The form factor and mean inverse square radius of a valence electron in Hellmann's pseudopotential, for l = 1

One particle moves in the 3D continuum with H = −½∇² + V, where V = −1/r + exp(−2r)/r. Its lowest state with angular momentum l = 1 is ψ, with energy E₀. Enclose the form factor F = ⟨sin(qr)/(qr)⟩ at q = 1/3 and the mean inverse square radius ⟨1/r²⟩, using trial functions that are r exp(−κr) times a polynomial of n terms. Bounds are rounded outwards. Widths are taken from the printed bounds; other table entries, intermediate steps and diagnostics use unrounded values.

The bound τ is rounded up, except where it multiplies another number. The table's energies E and the margin after “within” are rounded up too.

The core term is positive, so V ≥ −1/r, and the second l = 1 level is at least that Coulomb problem's, β = −1/18.

Take the radial trial function φ = g = r exp(−2r/5). Averages over the density g²r² are [rᵏ exp(−μr)] = (128/9375)(k + 4)!/(4/5 + μ)^(k + 5). Hφ = hg, with h = −1/(5r) − 2/25 + exp(−2r)/r. So E = [h] = −1/25 − 2/25 + 16/12005 = −7123/60025 ≈ −0.11867, and [h²] = 4/1875 + 4/625 + 4/625 − 64/128625 − 64/300125 + 1/4050 ≈ 0.0144694, which before rounding leaves the variance σ² ≈ 0.00038752. By Temple and Eckart, φ's angle to ψ has tan θ ≤ τ = σ/(β − E) = 0.019686/0.063112 ≈ 0.312.

Expanding ⟨ψ|A|φ⟩ about either state shows that their means differ by at most τ(Δ + Δ_ψ), where Δ and Δ_ψ are the standard deviations of A in φ and ψ. For A = sin(r/3)/(r/3), φ has ⟨A⟩ ≈ 0.4356 and ⟨A²⟩ = 66606/226981, so Δ = 0.3220. The gap limits ψ's spread: Aψ's excited part has the energy ½⟨A′²⟩, so Δ_ψ² ≤ ⟨A′²⟩/(2(β − E)) ≤ 0.4692², as |A′| ≤ 1/6. So ⟨A⟩ ≤ 0.4356 + 0.3119×(0.3220 + 0.4692) ≈ 0.6824, and likewise ⟨A⟩ ≥ 0.188.

For A = 1/r², Hardy's inequality for l = 1 gives A ≤ 8T/9. For l = 1, the kinetic energy T obeys T/2 − 1/r ≥ −1/4, so T ≤ 2(H + 1/4). The error δ = φ − ψ cos θ has ‖δ‖² ≤ τ²/(1 + τ²) = 0.0887 and, by Temple, ⟨δ|H − E₀|δ⟩ = E − E₀ ≤ σ²/(β − E) = 0.006141. So ⟨δ|T|δ⟩ ≤ 2(0.00614 + 0.0887×0.1313) ≈ 0.0356. In φ, ⟨A⟩ = 4/75 ≈ 0.05333, and since √⟨A⟩ is a norm, cos θ √⟨A⟩ in ψ is within 0.178 of 0.2309. That gives [0.002, 0.184].

Each row takes the round κ with the least τ, in a range set by a numerical estimate of ⟨r⟩, with round coefficients up to n = 2 and Ritz vectors beyond, all evaluated in exact rationals. The times leave out the search:
n | κ | ms | E | σ | τ | F in φ | in ψ | ⟨1/r²⟩ in φ | in ψ
1 | 2/5 | 0.5 | −0.118667 | 0.0197 | 0.312 | 0.4356 | [0.188, 0.683] | 0.05333 | [0.002, 0.184]
2 | 3/5 | 0.8 | −0.122149 | 0.0106 | 0.160 | 0.5761 | [0.460, 0.692] | 0.07582 | [0.033, 0.139]
3 | no smaller τ found | – | – | – | – | – | – | – | –
4 | 3/4 | 2 | −0.122255 | 0.00332 | 0.0498 | 0.5672 | [0.530, 0.604] | 0.07578 | [0.0605, 0.0930]
6 | 4/5 | 5 | −0.122286 | 0.000606 | 0.00908 | 0.5646 | [0.557, 0.572] | 0.07554 | [0.0726, 0.0786]
8 | 4/5 | 8 | −0.122287 | 8.28×10⁻⁵ | 0.00125 | 0.5645 | [0.5636, 0.5655] | 0.07554 | [0.07513, 0.07594]
12 | 2/3 | 17 | −0.122287 | 7.04×10⁻⁵ | 0.00106 | 0.5645 | [0.5637, 0.5654] | 0.07554 | [0.07519, 0.07588]

The last intervals are 0.30% and 0.91% of their middles wide. Finite differences (uncertified) give F = 0.5645 and ⟨1/r²⟩ = 0.07554, and the rest of the spectrum from −0.0547, so β keeps 99% of the gap. The worked φ's true tan θ is 0.22, against 0.32. For F, the true Δ_ψ is 0.280, against the last row's bound of 0.457.